Consistent marginals for a spin-½ chain with XX, XZ, ZX and Z terms

Each site n ∈ ℤ has a spin ½, with Pauli matrices Xₙ, Yₙ, Zₙ, and

H = Σₙ [XₙXₙ₊₁ + XₙZₙ₊₁ + ZₙXₙ₊₁ + 0.5 Zₙ].

Bound the ground-state energy per site, e, by requiring a cluster's density matrix to look translation invariant.

Gaps and percentages come from the printed, rounded numbers, unless stated otherwise.

On sites 1, 2, 3, sharing each term equally among its copies gives

K = (1/2) (X₁X₂ + X₂X₃ + X₁Z₂ + X₂Z₃ + Z₁X₂ + Z₂X₃) + (1/6) (Z₁ + Z₂ + Z₃),

whose translates add up to H. The lowest of the 8 levels of K is −1.9203. So e ≥ −1.9203 (bounds are verified and rounded outwards). Averaged over translations, the true state has the same reduced density matrix (marginal) on sites 1, 2 and on 2, 3, and minimizing ⟨K⟩ under that condition raises the bound to −1.8355. To see what matters, each row below requires one more operator to have the same mean on all its copies in the cluster. Each was picked for its gain and simplicity, from up to 13 tried at that step.

operator | copies' means in the previous optimal density matrix | e ≥ | part of the full gain so far
Zₙ | −0.68, −0.005, −0.68 | −1.8775 | 50%
Xₙ | 0.40, 0.06, 0.40 | −1.8355 | 100%

The multipliers of these conditions add terms that cancel between translates. Rounded, they give the certificate

K′ = 0.5 X₁X₂ + 0.5 X₂X₃ + 0.5 X₁Z₂ + 0.5 X₂Z₃ + 0.5 Z₁X₂ + 0.5 Z₂X₃ − 0.055 Z₁ + 0.61 Z₂ − 0.055 Z₃ + 0.105 X₁ − 0.21 X₂ + 0.105 X₃.

The lowest of the 8 levels of K′ is −1.8378. So e ≥ −1.8378. The last row's −1.8355 uses the multipliers before rounding, in a separate certificate.

On sites 1…4, equal shares give −1.8599, and equal marginals on 1, 2, 3 and on 2, 3, 4 give −1.8059.

operator | copies' means in the previous optimal density matrix | e ≥ | part of the full gain so far | lost if only this row is dropped (from unrounded values)
YₙYₙ₊₁ | 0.58, 0.20, 0.58 | −1.8267 | 61% | 82%
Zₙ | −0.44, −0.28, −0.28, −0.44 | −1.8081 | 96% | 31%
Xₙ | 0.211, 0.160, 0.160, 0.211 | −1.8060 | 99.8% | 4%

Rounded, the multipliers of these conditions give

K″ = 0.25 X₁X₂ + 0.5 X₂X₃ + 0.25 X₃X₄ + 0.25 X₁Z₂ + 0.5 X₂Z₃ + 0.25 X₃Z₄ + 0.25 Z₁X₂ + 0.5 Z₂X₃ + 0.25 Z₃X₄ + 0.25 Z₂ + 0.25 Z₃.

The multiplier of YₙYₙ₊₁ rounds to zero. The multiplier of Xₙ rounds to zero. The lowest of the 16 levels of K″ is −1.8077. So e ≥ −1.8077. The last row's −1.8060 uses the multipliers before rounding, and the full −1.8059 uses all the conditions, in separate certificates.

Matrix-product states of bond dimension χ give e ≤ −1.734 (χ = 2) and −1.735 (χ = 4 to 32). The best product state found has −1.6636, so the correlation energy is about 0.0714. The table's three lower bounds impose no condition, equal means for the terms of H, and equal marginals. The gap from the third to −1.735 is given relative to the correlation energy.

cluster | states | no condition | terms of H | marginals | gap | time
1, 2 | 4 | −2.292 | −2.292 | −2.292 | 780% | 0.3 s
1, 2, 3 | 8 | −1.9203 | −1.875 | −1.8355 | 141% | 0.02 s
1…4 | 16 | −1.8599 | −1.8059 | −1.8059 | 99% | 0.02 s
1…5 | 32 | −1.835 | −1.774 | −1.769 | 48% | 0.03 s
1…6 | 64 | −1.799 | −1.760 | −1.759 | 34% | 0.1 s
1…7 | 128 | −1.802 | −1.752 | −1.750 | 21% | 2 s

Hence −1.750 ≤ e ≤ −1.735. The lower bound comes from the marginals on sites 1…7, by a separate certificate that is not printed. On sites 1…7, operators outside H close 12% of the gap left at −1.752.

uncertified mean | optimum on 3 spins | on 7 | trial state
XₙXₙ₊₁ | −0.512 | −0.548 | −0.580
XₙZₙ₊₁ | −0.566 | −0.531 | −0.518
ZₙXₙ₊₁ | −0.566 | −0.531 | −0.518
Zₙ | −0.383 | −0.279 | −0.240
Xₙ | 0.227 | 0.166 | 0.143

The optimum has entropy under 0.01 bits on sites 1, 2, 3 but 0.85 on 1, 2, a drop that no translation-invariant state can have. On 1…7 the drop is 0.92 bits.

With coefficient g on O = Zₙ, equal marginals within sites 1…6 and freshly optimized trial states with χ ≤ 16 give:

g | e ≥ | e ≤ | product state | gap | ⟨O⟩ at the optimum | in the trial state
0.25 | −1.706 | −1.691 | −1.629 | 24% | −0.139 | −0.115
0.5 | −1.759 | −1.735 | −1.6636 | 34% | −0.283 | −0.240
0.75 | −1.848 | −1.814 | −1.722 | 37% | −0.427 | −0.404
1 | −1.970 | −1.943 | −1.804 | 19% | −0.552 | −0.592
1.5 | −2.292 | −2.280 | −2.050 | 5.2% | −0.717 | −0.738